Bounds on the charge gap of m-divinylbenzene in the Hubbard model

The molecule is C₁₀H₁₀, with the SMILES C=Cc1cccc(C=C)c1. Its 10 carbons, numbered in that order, have one π orbital each, and the 10 bonds are 1–2–…–9, 3–10 and 7–10. The Hamiltonian is H = −t Σ hᵢⱼ + U Σ nᵢ↑nᵢ↓, where hᵢⱼ = Σσ (c†ᵢσ cⱼσ + h.c.) hops along a bond. Here t = 1 and U = 1.5, so energies are in units of t.

E(N) is the lowest energy of this finite lattice model with N π electrons and any spin. We bound Δ = E(11) + E(9) − 2E(10), the model's ionization energy less its electron affinity.

Bounds are rounded outwards (lower ones down, upper ones up). Differences and percentages come from the printed numbers.

The Hückel levels are ±2.2216, ±1.6180, ±1.2399, ±0.7261 and ±0.6180, so 10 free electrons close a shell below a gap of 1.2360. Atom by atom, the frontier orbitals are (0.43, 0.26, −0.26, −0.43, 0, 0.43, 0.26, −0.26, −0.43, 0) at −0.6180 and (0.43, −0.26, −0.26, 0.43, 0, −0.43, 0.26, 0.26, −0.43, 0) at 0.6180. The graph is bipartite, so particle–hole symmetry gives E(11) = E(9) + 1.5.

energy | N = 9 | N = 10 | N = 11 | second difference
free electrons | −12.2292 | −12.8472 | −12.2292 | 1.2360
least interaction energy | 0 | 0 | 1.5 | 1.5
best determinant found (upper bounds) | −9.251 | −9.097 | −7.751 | 1.192
Lanczos vector (upper bounds) | −9.621 | −9.541 | −8.121 | 1.340

The Lanczos vectors have spins 1/2, 0 and 1/2. To prove Δ > 0, lower bounds on E(9) and E(11) must add up to more than 2×(−9.541) = −19.082. For each N we minimize ⟨H⟩ over moments for which ⟨A†B⟩ is a positive semidefinite matrix and ⟨A†(Σnᵢ − N)⟩ = 0, averaging over the symmetry (1↔9, 2↔8, 3↔7, 4↔6), and verify the dual solution in interval arithmetic. For N = 9 and 11 every multiplet has a member with total Sᶻ = ½, so that is fixed too. Rung 0 draws A and B from 1, cᵢσ, nᵢ, nᵢ↑nᵢ↓, cᵢ↑cᵢ↓ and the spins Sᵢ, and each later rung adds a family, all together with adjoints, spin-rotated images and i ↔ j.

rung | added | most moments | seconds | E(9) ≥ | E(10) ≥ | E(11) ≥ | Δ ≥ | Δ ≤
0 | – | 331 | 0.6 | −12.230 | −12.848 | −10.730 | −3.878 | 7.954
1 | nᵢ↓cᵢ↑ on the 10 atoms | 473 | 0.8 | −10.014 | −9.749 | −8.514 | 0.554 | 1.756
2 | Sᶻᵢcⱼ↑ + S⁻ᵢcⱼ↓ on the 10 bonds | 990 | 3.4 | −9.785 | −9.627 | −8.285 | 1.012 | 1.512
3 | Sᶻᵢcₖ↑ + S⁻ᵢcₖ↓ on the 12 pairs i, k two bonds apart | 2070 | 31 | −9.739 | −9.591 | −8.239 | 1.104 | 1.440
4 | c†ⱼ↓cᵢ↑cᵢ↓ on the 10 bonds | 3165 | 74 | −9.720 | −9.589 | −8.220 | 1.142 | 1.436
5 | c†ᵢσ cⱼσ′ and cᵢσ cⱼσ′ on the 10 bonds | 3758 | 82 | −9.696 | −9.580 | −8.196 | 1.190 | 1.418

Rung 1 is the first to prove Δ > 0. By the last, 10 electrons are favoured over both 9 and 11 for every chemical potential between −9.541 + 9.696 = 0.155 and −8.196 + 9.541 = 1.345. The last brackets on the three energies are 0.075, 0.039 and 0.075 wide, which makes that on Δ 0.228 wide, or 17% of the trial states' |Δ|.

Rung 3 gives these bounds when it is told less about the sector.

rung 3 with | E(9) ≥ | E(10) ≥ | E(11) ≥ | Δ ≥ | Δ ≤
no condition on Sᶻ | −9.780 | −9.591 | −8.280 | 1.022 | 1.440
only ⟨Σnᵢ⟩ = N | −9.780 | −9.591 | −8.280 | 1.022 | 1.440

These are some of the last rung's uncertified moments, with the symmetry-averaged trial states' in brackets.

moment | N = 9 | N = 10 | N = 11
⟨n₁⟩ | 0.873 (0.866) | 1.000 (1.000) | 1.127 (1.134)
⟨n₂⟩ | 0.911 (0.911) | 1.000 (1.000) | 1.089 (1.089)
⟨n₃⟩ | 0.912 (0.911) | 1.000 (1.000) | 1.088 (1.089)
⟨n₄⟩ | 0.860 (0.845) | 1.000 (1.000) | 1.140 (1.155)
⟨n₅⟩ | 0.952 (0.964) | 1.000 (1.000) | 1.048 (1.036)
⟨n₁₀⟩ | 0.935 (0.968) | 1.000 (1.000) | 1.065 (1.032)
Σ⟨nᵢ↑nᵢ↓⟩ | 1.388 (1.481) | 1.861 (1.911) | 2.388 (2.481)

For other values of U rung 3 gives:

U | E(9) | E(10) | E(11) | Δ ≥ | trial Δ | Δ ≤
1 | [−10.464, −10.404] | [−10.569, −10.545] | [−9.464, −9.404] | 1.162 | 1.282 | 1.330
2 | [−9.105, −8.922] | [−8.716, −8.633] | [−7.105, −6.922] | 1.056 | 1.422 | 1.588
4 | [−7.281, −6.860] | [−6.095, −5.898] | [−3.281, −2.860] | 1.234 | 2.076 | 2.470
8 | [−5.497, −4.893] | [−3.516, −3.331] | [2.503, 3.107] | 3.668 | 4.876 | 5.246
16 | [−4.229, −3.602] | [−1.816, −1.730] | [11.771, 12.398] | 11.002 | 12.256 | 12.428